H₄³⁺ as an irregular cluster: a lower bound from the local energy of a combination of Slater functions

An electron moves around these fixed nuclei, with positions (x, y, z) in bohr:
  1: charge 1 at (0.7, −1.1, 0)
  2: charge 1 at (−0.1, 0.6, −0.2)
  3: charge 1 at (−2.2, 0, 0.1)
  4: charge 1 at (1.6, 0.5, 0.2)
E is the ground-state energy. In atomic units, without the constant repulsion between the nuclei, H = −∇²/2 + V, where V is the sum over the nuclei of −(charge)/(distance from the nucleus). Write Δ for ∇².
A variational calculation with many Gaussians gives E ≈ −2.1770 (computed). The task is to prove a lower bound without a basis set.

Terms that are alike share a coefficient, and are written as sums:
  Σ is over all the nuclei
  Σ_A is over nucleus 1
  Σ_B is over nucleus 2
  Σ_D is over nucleus 4
  Σ_K is over the pair (2, 4), 1.7 apart
  Σ_L is over the pair (1, 4), 1.8 apart
  Σ_M is over the pair (1, 2), 1.9 apart
  Σ_N is over the pair (2, 3), 2.2 apart
  Σ_O is over the pair (1, 3), 3.1 apart
  Σ_T is over the triple (1, 2, 4)
Inside a sum, a, b and d are the electron's distances from the first, second and third nucleus. So |∇a| = 1 and Δa = 2/a, and c = ∇a·∇b is the cosine of the angle between the directions to the two nuclei. Also r² = x² + y² + z².

For a positive function P, which may have cusps but no kink across a surface, the local energy of φ = P is
  W = Hφ/φ = V − ΔP/(2P).
For any state ψ, integration by parts gives ⟨ψ|H − W|ψ⟩ = ∫|∇ψ − ψ∇φ/φ|²/2 ≥ 0, so E ≥ inf W (Barta's inequality). If P is a linear combination of fixed functions, W ≥ a given bound is one linear constraint on the coefficients for each point, so the best bound comes from linear programs, and needs no integrals. Only a few constraints are active. Adding a multiple of f to P changes W at the rate ((V − W)f − Δf/2)/P. The sum of these rates, weighted by the active constraints' Lagrange multipliers, is the rate at which the best bound starts to change, so it gives the coefficient's sign. The exception is an f that outgrows P far away, as a negative coefficient would then make P negative. Limits are for ε → 0⁺. Where W diverges, the constraint is that its leading coefficient is not negative, and the rates are those of that coefficient. The rates use the printed coefficients. Multipliers and optimized values are only computed. The multipliers add up to 1, apart from those where W diverges, and negligible ones are left out. “Proved” means that P > 0 and W ≥ the bound were verified for all configurations by interval arithmetic on boxes, with 1/r as a coordinate far away, and with each pole bounded through its coefficient. Proved bounds are rounded down, and the gaps and their percentages come from the bounds and E as printed.

Far away, W tends to −k²/2 if P falls off as exp(−kr), so the bound can only approach E if k ≤ √(−2E) ≈ 2.09. Start with equal orbitals on all the nuclei, P = Σ(exp(−1.8a)). At a nucleus, W has a pole with coefficient 1.8/P minus the charge. For one nucleus of each kind:
  nucleus 1: P ≈ 1.073, coefficient 0.678
  nucleus 2: P ≈ 1.095, coefficient 0.644
  nucleus 3: P ≈ 1.024, coefficient 0.758
  nucleus 4: P ≈ 1.080, coefficient 0.667
No pole is negative, and E ≥ −3.12 is proved, which leaves a gap of 0.94 to the computed E. W is lowest at (0.7, 0, 0), 1.0 from nuclei 2 and 4, which is constraint (1).

Each new term comes from a scan of simple ones, with exponents and constants sized from the variational calculation. Every candidate in turn is added, with all the coefficients roughly optimized, and is set aside if that fails or makes them very large. One of the rest is picked by how close its bound comes to the computed E, with a penalty for a long formula. The other candidates shown are sampled afterwards, favouring those that gain, but leaving out any that beat it or nearly tie. Pairs of the candidates shown are tried too, though some may be skipped. A pair is kept only if it looks clearly better than those tried that include the term picked and have no tiny coefficient. The search also tries dropping a term that it added earlier. These tries are reported only when they are adopted.

Round 1. About 180 candidates are tried for a term βf, including these:
  f = Σ_K(exp(−1.5a − 1.5b)), Δf = Σ_K((−3/a − 3/b + 4.5 + 4.5c) exp(−1.5a − 1.5b)).
  f = Σ_M(exp(−0.9a − 0.9b)/(a + b)), Δf = Σ_M((−1.8/(a(a + b)) − 1.8/(b(a + b)) + 1.62(1 + c)/(a + b) − 2/(a(a + b)²) − 2/(b(a + b)²) + 3.6(1 + c)/(a + b)² + 4(1 + c)/(a + b)³) exp(−0.9a − 0.9b)).
  f = Σ_M(ab exp(−1.5a − 1.5b)), Δf = Σ_M((2a/b + 2b/a − 6a − 6b + 2c + 4.5ab − 3ac − 3bc + 4.5abc) exp(−1.5a − 1.5b)).
  f = Σ_O(a exp(−1.8b)), Δf = Σ_O((2/a − 3.6a/b + 3.24a − 3.6c) exp(−1.8b)). It outgrows P far away, so β ≥ 0.
  f = Σ_B(a² exp(−3a)), Δf = Σ_B((6 − 18a + 9a²) exp(−3a)).
With all the coefficients optimized again:
  f | rate at (1) | best β | bound
  Σ_K(exp(−1.5a − 1.5b)) | 0.15 | 2.4 | −3.02
  Σ_M(exp(−0.9a − 0.9b)/(a + b)) | 0.25 | 3.2 | −2.89
  Σ_M(ab exp(−1.5a − 1.5b)) | 0.18 | 4.9 | −2.67
  Σ_O(a exp(−1.8b)) | −0.025 | no gain (meaning under about 1% of what is left to gain)
  Σ_B(a² exp(−3a)) | 0.15 | 2.5 | −2.95
Keep Σ_M(ab exp(−1.5a − 1.5b)), so that P = Σ(exp(−1.8a)) + β Σ_M(ab exp(−1.5a − 1.5b)).
With β = 4.9, E ≥ −2.67 is proved, which leaves a gap of 0.49.
At the optimum, the active constraints are:
  (1) (0.85, 0.43, 0.05), 0.77 from nucleus 4: multiplier 0.82
  (2) (0.07, 0.34, −0.15), 0.31 from nucleus 2: multiplier 0.18

Round 2. About 180 candidates are tried for a term γf, including these:
  f = Σ_O(exp(−0.9a − 0.9b)), Δf = Σ_O((−1.8/a − 1.8/b + 1.62(1 + c)) exp(−0.9a − 0.9b)).
  f = Σ_N(exp(−0.36a − 1.44b)), Δf = Σ_N((−0.72/a − 2.88/b + 0.1296(17 + 8c)) exp(−0.36a − 1.44b)).
  f = z² exp(−1.8√(1 + r²))/(1 + r²), Δf = (2/(1 + r²) − 12.6z²/((1 + r²)√(1 + r²)) − 14z²/(1 + r²)² + 3.24r²z²/(1 + r²)² + 9r²z²/((1 + r²)²√(1 + r²)) + 8r²z²/(1 + r²)³) exp(−1.8√(1 + r²)).
  f = Σ_L((b − a) exp(−1.8b)), Δf = Σ_L((−2/a + 2/b − 7.2 + 3.6a/b − 3.24a + 3.24b + 3.6c) exp(−1.8b)).
  f = Σ_A(a² exp(−1.8a)), Δf = Σ_A((6 − 10.8a + 3.24a²) exp(−1.8a)). It outgrows P far away, so γ ≥ 0.
With all the coefficients optimized again:
  f | rates at (1), (2) | weighted sum | best γ | bound
  Σ_O(exp(−0.9a − 0.9b)) | −0.018, −0.067 | −0.027 | −0.41 | −2.65
  Σ_N(exp(−0.36a − 1.44b)) | −0.017, −0.067 | −0.026 | no gain
  z² exp(−1.8√(1 + r²))/(1 + r²) | −0.066, −0.12 | −0.076 | −0.49 | −2.63
  Σ_L((b − a) exp(−1.8b)) | 0.54, 0.086 | 0.46 | 0.26 | −2.59
  Σ_A(a² exp(−1.8a)) | 0.0021, −0.28 | −0.049 | no gain
Keep Σ_L((b − a) exp(−1.8b)), so that P = Σ(exp(−1.8a)) + β Σ_M(ab exp(−1.5a − 1.5b)) + γ Σ_L((b − a) exp(−1.8b)).
With γ = 0.2 and β = 4.5, E ≥ −2.59 is proved, which leaves a gap of 0.41.

Round 3. About 180 candidates are tried for a term δf, including these:
  f = z² exp(−3√(1 + r²)), Δf = (2 + 9r²z²/(1 + r²) + 3r²z²/((1 + r²)√(1 + r²)) − 21z²/√(1 + r²)) exp(−3√(1 + r²)).
  f = Σ_A(a² exp(−3a)), Δf = Σ_A((6 − 18a + 9a²) exp(−3a)).
  f = Σ_L(exp(−1.8b)/(1 + a)), Δf = Σ_L((−3.6/(b(1 + a)) + 3.24/(1 + a) − 2/(a(1 + a)²) + 3.6c/(1 + a)² + 2/(1 + a)³) exp(−1.8b)).
  f = Σ_B(exp(−1.8a)/(1 + a)), Δf = Σ_B((−3.6/(a(1 + a)) + 3.24/(1 + a) − 2/(a(1 + a)²) + 3.6/(1 + a)² + 2/(1 + a)³) exp(−1.8a)).
  f = y² exp(−1.8√(3 + r²))/(3 + r²), Δf = (2/(3 + r²) − 12.6y²/((3 + r²)√(3 + r²)) − 14y²/(3 + r²)² + 3.24r²y²/(3 + r²)² + 9r²y²/((3 + r²)²√(3 + r²)) + 8r²y²/(3 + r²)³) exp(−1.8√(3 + r²)).
  f = z² exp(−1.8√(1 + r²))/(1 + r²).
  f = Σ_L(ab exp(−0.9a − 0.9b)), Δf = Σ_L((2a/b + 2b/a − 1.8a(2 + c) − 1.8b(2 + c) + 2c + 1.62ab(1 + c)) exp(−0.9a − 0.9b)). It outgrows P far away, so δ ≥ 0.
With all the coefficients optimized again:
  f | best δ | bound
  z² exp(−3√(1 + r²)) | −0.76 | −2.57
  Σ_A(a² exp(−3a)) | −1.3 | −2.56
  Σ_L(exp(−1.8b)/(1 + a)) | no gain
  Σ_B(exp(−1.8a)/(1 + a)) | no gain
  y² exp(−1.8√(3 + r²))/(3 + r²) | −0.38 | −2.58
  z² exp(−1.8√(1 + r²))/(1 + r²) | −0.30 | −2.57
  Σ_L(ab exp(−0.9a − 0.9b)) | no gain
Keep Σ_A(a² exp(−3a)), so that P = Σ(exp(−1.8a)) + β Σ_M(ab exp(−1.5a − 1.5b)) + γ Σ_L((b − a) exp(−1.8b)) + δ Σ_A(a² exp(−3a)).
With δ = −1.3, γ = 0.2 and β = 4.9, E ≥ −2.57 is proved, which leaves a gap of 0.39.

Round 4. So far k = 1.8. Try other values in P = Σ(exp(−ka)) + β Σ_M(ab exp(−1.5a − 1.5b)) + γ Σ_L((b − a) exp(−kb)) + δ Σ_A(a² exp(−3a)), optimizing the coefficients for each:
  k = 1.5: −2.61
  k = 1.6: −2.57
  k = 1.8: −2.56
  k = 1.9: −2.62
  k = 2: −2.70
So k stays at 1.8.

Round 5. About 180 candidates are tried for a term ηf, including these:
  f = exp(−1.8√(3 + r²)), Δf = (3.24r²/(3 + r²) + 1.8r²/((3 + r²)√(3 + r²)) − 5.4/√(3 + r²)) exp(−1.8√(3 + r²)).
  f = x² exp(−3√(3 + r²)), Δf = (2 + 9r²x²/(3 + r²) + 3r²x²/((3 + r²)√(3 + r²)) − 21x²/√(3 + r²)) exp(−3√(3 + r²)).
  f = Σ_O((a² − b²) exp(−6a)), Δf = Σ_O((−36a + 12b²/a + 36a² − 36b² + 24bc) exp(−6a)).
  f = Σ_T(abd exp(−0.6a − 0.6b − 0.6d)). It outgrows P far away, so η ≥ 0.
  f = Σ_M(exp(−0.9a − 1.8b)), Δf = Σ_M((−1.8/a − 3.6/b + 4.05 + 3.24c) exp(−0.9a − 1.8b)).
  f = Σ_M(ab exp(−0.9a − 0.9b)), Δf = Σ_M((2a/b + 2b/a − 1.8a(2 + c) − 1.8b(2 + c) + 2c + 1.62ab(1 + c)) exp(−0.9a − 0.9b)). It outgrows P far away, so η ≥ 0.
  f = Σ_O((a² − b²) exp(−3a)), Δf = Σ_O((−18a + 6b²/a + 9a² − 9b² + 12bc) exp(−3a)).
With all the coefficients optimized again:
  f | best η | bound
  exp(−1.8√(3 + r²)) | 0.60 | −2.54
  x² exp(−3√(3 + r²)) | 4.5 | −2.53
  Σ_O((a² − b²) exp(−6a)) | no gain
  Σ_T(abd exp(−0.6a − 0.6b − 0.6d)) | 0.052 | −2.55
  Σ_M(exp(−0.9a − 1.8b)) | no gain
  Σ_M(ab exp(−0.9a − 0.9b)) | 0.082 | −2.55
  Σ_O((a² − b²) exp(−3a)) | no gain
Keep x² exp(−3√(3 + r²)), so that P = Σ(exp(−1.8a)) + β Σ_M(ab exp(−1.5a − 1.5b)) + γ Σ_L((b − a) exp(−1.8b)) + δ Σ_A(a² exp(−3a)) + ηx² exp(−3√(3 + r²)).
With η = 4, δ = −1.2, γ = 0.24 and β = 4.2, E ≥ −2.54 is proved, which leaves a gap of 0.36.
At the optimum, the active constraints are:
  (1) (1, 0.9, 0.1), 0.73 from nucleus 4: multiplier 0.47
  (2) (0.17, 0.23, −0.1), 0.47 from nucleus 2: multiplier 0.36
  (3) (0.52, −0.45, 0.01), 0.67 from nucleus 1: multiplier 0.15
  (4) (1.4, −1.9, 0.6), 1.2 from nucleus 1: multiplier 0.02

Round 6. About 180 candidates are tried for a term ζf, including these:
  f = Σ_T(exp(−0.6a − 0.6b − 0.6d)).
  f = Σ_K(exp(−0.9a − 0.9b)), Δf = Σ_K((−1.8/a − 1.8/b + 1.62(1 + c)) exp(−0.9a − 0.9b)).
  f = Σ_N(a² exp(−1.8b)), Δf = Σ_N((6 − 3.6a²/b + 3.24a² − 7.2ac) exp(−1.8b)). It outgrows P far away, so ζ ≥ 0.
  f = z² exp(−3√(1 + r²)).
  f = Σ_D(exp(−1.8a)), Δf = Σ_D((3.24 − 3.6/a) exp(−1.8a)).
With all the coefficients optimized again:
  f | rates at (1), (2), (3), (4) | weighted sum | best ζ | bound
  Σ_T(exp(−0.6a − 0.6b − 0.6d)) | 0.13, 0.11, 0.19, 0.036 | 0.13 | 3.8 | −2.43
  Σ_K(exp(−0.9a − 0.9b)) | 0.54, 0.17, −0.057, −0.0057 | 0.31 | 0.74 | −2.49
  Σ_N(a² exp(−1.8b)) | −0.0066, −0.051, −0.032, 0.011 | −0.026 | no gain
  z² exp(−3√(1 + r²)) | −0.015, −0.056, −0.042, −0.0028 | −0.034 | −0.43 | −2.51
  Σ_D(exp(−1.8a)) | 0.24, −0.17, −0.14, −0.018 | 0.030 | no gain
Keep Σ_T(exp(−0.6a − 0.6b − 0.6d)), so that P = Σ(exp(−1.8a)) + β Σ_M(ab exp(−1.5a − 1.5b)) + γ Σ_L((b − a) exp(−1.8b)) + δ Σ_A(a² exp(−3a)) + ηx² exp(−3√(3 + r²)) + ζ Σ_T(exp(−0.6a − 0.6b − 0.6d)).
With ζ = 4, η = 20, δ = −0.7, γ = 0.18 and β = 3, E ≥ −2.44 is proved, which leaves a gap of 0.26.

In all, P = Σ(exp(−1.8a)) + 3 Σ_M(ab exp(−1.5a − 1.5b)) + 0.18 Σ_L((b − a) exp(−1.8b)) − 0.7 Σ_A(a² exp(−3a)) + 20x² exp(−3√(3 + r²)) + 4 Σ_T(exp(−0.6a − 0.6b − 0.6d))
gives E ≥ −2.44. The gap is 12% of the binding energy, −E.